Temple's bound with a proved gap for a 12-site piece of the triangular lattice in the Hubbard model

The sites, with one orbital each, lie on a triangular grid:

         1
   2   3   4
 5       6   7   8
   9  10      11
        12

The 16 nearest-neighbour bonds are 2–3–4, 6–7–8, 9–10, 1–3, 1–4, 2–5, 3–6, 4–6, 4–7, 5–9, 6–10, 7–11, 8–11 and 10–12. The Hamiltonian is H = −Σ tᵢⱼhᵢⱼ + U Σ nᵢ↑nᵢ↓, where hᵢⱼ = Σσ (c†ᵢσ cⱼσ + h.c.) hops along a bond. The hopping tᵢⱼ is −0.5 on 6–7, and −1 on the other bonds, with U = 0.5.

With six electrons and total spin 0, this finite lattice model has 15,730 multiplets, with energies E₀ ≤ E₁ ≤ …. We bound E₀ from both sides, using only products of the Hamiltonian with vectors.

Bounds are rounded outwards: lower ones (including Temple's ρ) down, and upper ones (the mean energies) up. Differences and percentages come from the printed numbers.

Temple's inequality says that a state with mean energy m and variance σ² gives E₀ ≥ m − σ²/(ρ − m), provided that m < ρ ≤ E₁. It follows from ⟨(H − E₀)(H − ρ)⟩ ≥ 0. A Ritz value for E₁ is an upper bound, so it can't serve as ρ. But the repulsion is positive, so no level Eⱼ falls as U grows, and at U = 0 all are known. The one-electron levels are −2.207, −1.794, −1.396, −1.243, −1, −0.499, 0.037, 0.159, 1.230, 1.664, 1.972 and 3.078. Listing their occupations from the lowest up, the free singlets begin:

level | occupations | energy
E₀ | 222 | −10.794
E₁ | 2211 | −10.641
E₂ | 2202 | −10.488
E₃ | 22101 | −10.398
E₄ | 22011 | −10.245
E₅ | 2121 | −10.243
E₆ | 2112 | −10.090

The free E₁ gives ρ = −10.642, but at U = 0.5 the best trial state has m = −10.336335, which is above it. So start from E₆ ≥ −10.091 and raise U in steps, with the start and the steps planned from the numerical low spectrum up to the final U. Eⱼ ≥ x means that at most j levels lie below x, so finding i of them in a window under x leaves at most j − i below the window, there and at all larger U. Residuals verify each value to 10⁻⁴ (0.2 s in all, without the planning).

U | known | eigenvalues found below that | conclusion
0.15 | E₆ ≥ −10.091 | −10.1128, −10.1377 | E₄ ≥ −10.138
0.35 | E₄ ≥ −10.138 | −10.1605, −10.1642 | E₂ ≥ −10.165
0.5 | E₂ ≥ −10.165 | −10.2182 | E₁ ≥ −10.219

So ρ = −10.219 is valid at U = 0.5, whereas such a chain from E₃ or E₄ is estimated to end near −10.46 or −10.34. The trial states are Lanczos vectors grown from the free ground singlet, which has Σ⟨nᵢ↑nᵢ↓⟩ = 0.072 + 0.067 + 0.213 + 0.196 + 0.010 + 0.050 + 0.110 + 2×0.002 + 0.051 + 0.195 + 0.025 = 0.993, and so m ≈ −10.794 + 0.5×0.993. The tridiagonal matrix begins with −10.30, −4.86, −4.48, −3.00, −0.34 on its diagonal and 0.39, 2.48, 2.88, 3.92 beside it. Lehmann's bound is Temple's for the vector of the same Krylov space that makes it highest. Widths are shares of the 0.0383 that m gains in all.

Lanczos steps | m ≥ E₀ | σ² | ρ − m | Temple | width | Lehmann | width
0 | −10.298 | 0.150 | 0.079 | −12.20 | 4966% | −12.20 | 4966%
1 | −10.325 | 0.0307 | 0.106 | −10.62 | 770% | −10.57 | 640%
2 | −10.3319 | 0.0113 | 0.1129 | −10.44 | 282% | −10.402 | 183%
3 | −10.3339 | 0.00556 | 0.1149 | −10.383 | 128% | −10.362 | 73%
4 | −10.334 | 0.00288 | 0.115 | −10.360 | 68% | −10.348 | 37%
6 | −10.3355 | 0.001337 | 0.1165 | −10.347 | 30% | −10.3398 | 11%
8 | −10.3358 | 0.000702 | 0.1168 | −10.3419 | 16% | −10.3376 | 4.7%
10 | −10.33603 | 0.000584 | 0.11703 | −10.3411 | 13% | −10.33701 | 2.6%
12 | −10.33618 | 0.000310 | 0.11718 | −10.3389 | 7.1% | −10.33671 | 1.4%
15 | −10.33627 | 0.000080 | 0.11727 | −10.33696 | 1.8% | −10.33647 | 0.52%
20 | −10.336309 | 0.000035 | 0.117309 | −10.33661 | 0.79% | −10.336345 | 0.094%
25 | −10.336335 | 0.000016 | 0.117335 | −10.33648 | 0.38% | −10.336341 | 0.016%

Taking E₀ ≈ −10.336335, after two steps the upper bound is off by 0.0044 and Temple's by 0.10. The inequality allows the admixed states to sit at ρ, 0.117 above E₀, while their typical excitation energy σ²/(m − E₀) is 0.0113/0.0044 ≈ 2.6. Temple's last bound is −10.33648, and Lehmann's best gives −10.336341 ≤ E₀ ≤ −10.336335. This singlet is nondegenerate, with the next at least 0.117335 higher.